Moment hierarchy for the spin-1/2 Heisenberg model on the J₁–J₂ kagome lattice, J = (1, 0.8)

Spins 1/2 sit on the infinite J₁–J₂ kagome lattice. Its 2D cell has three sites (A1 to A3), and A2(1,−1) is A2 shifted by (1,−1) cells. Each cell's twelve bonds form two symmetry classes:
class 1, J₁ = 1: A1–A2, A1–A2(1,−1), A1–A3, A1–A3(0,−1), A2–A3, A2–A3(−1,0) (first neighbours, making a connected net)
class 2, J₂ = 0.8: A1–A2(1,0), A1–A2(0,−1), A1–A3(−1,0), A1–A3(1,−1), A2–A3(0,−1), A2–A3(−1,1) (second neighbours, making separate nets)
H = Σ J Sᵢ·Sⱼ counts each bond once, with ħ = 1. Bound the ground-state energy per site, e.

Bounds and proved ranges are rounded outwards (lower ends down, upper ends up), and a tiny safety margin can shift even round values. Gaps and percentages come from the printed numbers.

Let c₁, c₂ be the means of ⟨S·S⟩ over each class. Then e = 2c₁ + 1.6 c₂. Squares give a first bound. Their four-spin terms cancel by S×S = iS, and an unbonded pair is given its extreme S·S.
Let S be A1's spin, and L₁ the sum over A2, A2(1,−1), A3, A3(0,−1) and L₂ the sum over A2(1,0), A2(0,−1), A3(−1,0), A3(1,−1). For U = −3.36 S − 0.5 L₁ − 0.41 L₂ + iS×(L₁ + 0.81 L₂) and V = 1.68 + S·(L₁ + 0.81 L₂),
  0 ≤ U†·U + V² = 11.2896 + 11.44 S·L₁ + 9.5997 S·L₂ + L₁² + 1.625 L₁·L₂ + 0.660175 L₂².
On average S·L₁ = 4c₁, S·L₂ = 4c₂, L₁² ≤ 4 + 4c₁ + 4c₂, L₁·L₂ ≤ 3 + 4c₁ and L₂² ≤ 5 + 4c₂, so 56.26 c₁ + 45.0395 c₂ ≥ −23.465475.
Multiplying by 0.03555 gives e ≥ −0.8342 + R, with the remainder R = −0.00005 c₁ − 0.00116 c₂ (rounded away from zero). Since c₁ ≤ 1/4 and c₂ ≤ 1/4, R ≥ −0.00031. So e ≥ −0.8346.

Any state bounds e from above. These repeat a unit along the given cell vectors, perhaps with commuting or disjoint gates on top, so that interval arithmetic can evaluate them on the infinite lattice.
optimized unit | repeated by | e ≤
three unentangled spins | (1,0) (0,1) | −0.45 + 10⁻⁶
three spins with 12 commuting gates exp(−iθSᶻSᶻ), one a bond, in local axes | (1,0) (0,1) | −0.5659
one 15-site cluster | (2,−3) (1,1) | −0.5463
one 15-site cluster joined by three 4-site gates | (2,−3) (1,1) | −0.5729

The matrix ⟨P†Q⟩ over any list of operators is positive semidefinite in every state. A ground state averaged over symmetries keeps its energy, so entries can be equated under translations and 12 point operations, and many vanish or coincide by spin symmetries and time reversal. Optimizing over the remaining entries, or moments, is a semidefinite program, whose dual certificate is verified in interval arithmetic. The list is centred on A1, with 1 included, and reach is the sum of an operator's sites' distances from the centre, in bonds. For example, with A1, A2, A2(1,0) as sites 0 to 2, the matrix's real part, summed over components, includes
P \ Q | S₀ | S₁ | S₂ | iS₀×S₁ | iS₀×S₂
S₀ | 3/4 | c₁ | c₂ | −c₁ | −c₂
S₁ | c₁ | 3/4 | ⟨S₁·S₂⟩ | c₁ | 0
S₂ | c₂ | ⟨S₁·S₂⟩ | 3/4 | 0 | c₂
iS₀×S₁ | −c₁ | c₁ | 0 | 3/8 − (1/2)c₁ | (1/2)⟨S₁·S₂⟩
iS₀×S₂ | −c₂ | 0 | c₂ | (1/2)⟨S₁·S₂⟩ | 3/8 − (1/2)c₂

rung | operators added (how many) | moments | e ≥ | relative gap to −0.5729 | uncertified c₁, c₂ | seconds
1 | Sᵢ to reach 1 (9) | 7 | −1.3501 | 136% | −0.38, −0.38 | <0.1
2 | Sᵢ to reach 3 (67) | 50 | −1.3501 | 136% | −0.38, −0.38 | <0.1
3 | Sᵢ·Sⱼ on bonds to reach 3 (54) | 158 | −0.9001 | 57% | −0.25, −0.25 | <0.1
4 | Sᵢ×Sⱼ on bonds to reach 3 (54) | 361 | −0.6862 | 20% | −0.19, −0.19 | 0.2
5 | rank-2 SᵢSⱼ on bonds to reach 3 (54) | 361 | −0.6862 | 20% | −0.19, −0.19 | 0.2
6 | products of spins two steps apart to reach 2 (120) | 932 | −0.6557 | 14% | −0.19, −0.18 | 0.9
7 | three-spin products to reach 2 (112) | 1304 | −0.6546 | 14% | −0.18, −0.18 | 2
8 | Sᵢ·Sⱼ on bonds to reach 7 (316); Sᵢ×Sⱼ on bonds to reach 4 (90); rank-2 SᵢSⱼ on bonds to reach 4 (90); products of spins two steps apart to reach 3 (336); three-spin products to reach 3 (320) | 6503 | −0.6419 | 12% | −0.18, −0.17 | 130
Rank 2 is the symmetric traceless part of the tensor product, and pairs two steps apart get all three products. Three-spin products live on connected triples, as Sᵢ(Sⱼ·Sₖ) and Sᵢ·(Sⱼ×Sₖ). The levels of an eight-arm star require 4c₁ + 4c₂ ≥ −2.5, but rungs 1 and 2 have −3.04 and −3.04. Rung 3 has −2.00.

Starting from rung 7's −0.6546, each group of operators is either dropped or extended by one shell, and the extensions' gains were used to choose rung 8:
operators | e ≥ if dropped | next reach (how many) | moments | e ≥ if extended
Sᵢ | −0.6660 | 4 (117) | 2154 | −0.6530
Sᵢ·Sⱼ on bonds | −0.6556 | 4 (90) | 1520 | −0.6544
Sᵢ×Sⱼ on bonds | −0.6623 | 4 (90) | 1735 | −0.6539
rank-2 SᵢSⱼ on bonds | −0.6546 | 4 (90) | 1951 | −0.6546
products of spins two steps apart | −0.6724 | 3 (336) | 2668 | −0.6516
three-spin products | −0.6557 | 3 (320) | 3021 | −0.6483
Dropping products of spins two steps apart costs most, 0.0178 or 22% of that rung's gap. Of the extensions that were run, that of three-spin products gains most, 0.0063 or 7.7% of that rung's gap. Adding Sᵢ·Sⱼ on bonds gained 0.45 at first, but only 0.001 of that is lost by dropping them now.

Rung 8 raises the −0.8346 worked out above to −0.6419, with a separate certificate that isn't printed. So −0.6419 ≤ e ≤ −0.5729, which is 0.1229 to 0.1919 below the unentangled state's −0.45. Diagonalizing 18 sites with periods (2,−2) (1,2) gives an uncertified −0.6462, which the lower bound rules out for the infinite lattice. Minimizing and maximizing a mean under rung 7 and e ≤ −0.5729 bounds it too.
symmetry-averaged mean | rung 8, uncertified | best trial state | proved range
c₁ | −0.183 | −0.177 | −0.230 to −0.101
c₂ | −0.173 | −0.137 | −0.232 to −0.070
S·S on A1–A1(1,0) (2 steps) | 0.203 | not run | ≥ 0.044
S·S on A1–A1(0,1) (2 steps) | 0.183 | not run | −0.001 to 0.248
S·S on A1–A1(1,−2) (3 steps) | 0.128 | not run | ≥ −0.363
S·S on A1–A2(2,0) (3 steps) | −0.108 | not run | −0.198 to 0.115
S·S on A1–A3(0,2) (4 steps) | −0.064 | not run | not run

At other values of J₂, rung 7 and a state with commuting gates, its repeating unit and angles chosen afresh for each row, give these bounds, beside the rung's uncertified means:
J₂ | e ≥ | e ≤ | relative gap | c₁ | c₂ | S·S on A1–A1(1,0)
0.2 | −0.4885 | −0.4124 | 18% | −0.23 | −0.08 | 0.12
0.4 | −0.5304 | −0.4569 | 16% | −0.22 | −0.13 | 0.17
0.6 | −0.5874 | −0.5087 | 15% | −0.20 | −0.16 | 0.20
1 | −0.7289 | −0.6273 | 16% | −0.17 | −0.19 | 0.20
1.2 | −0.8082 | −0.6917 | 17% | −0.16 | −0.20 | 0.20
1.6 | −0.9749 | −0.8267 | 18% | −0.15 | −0.21 | 0.19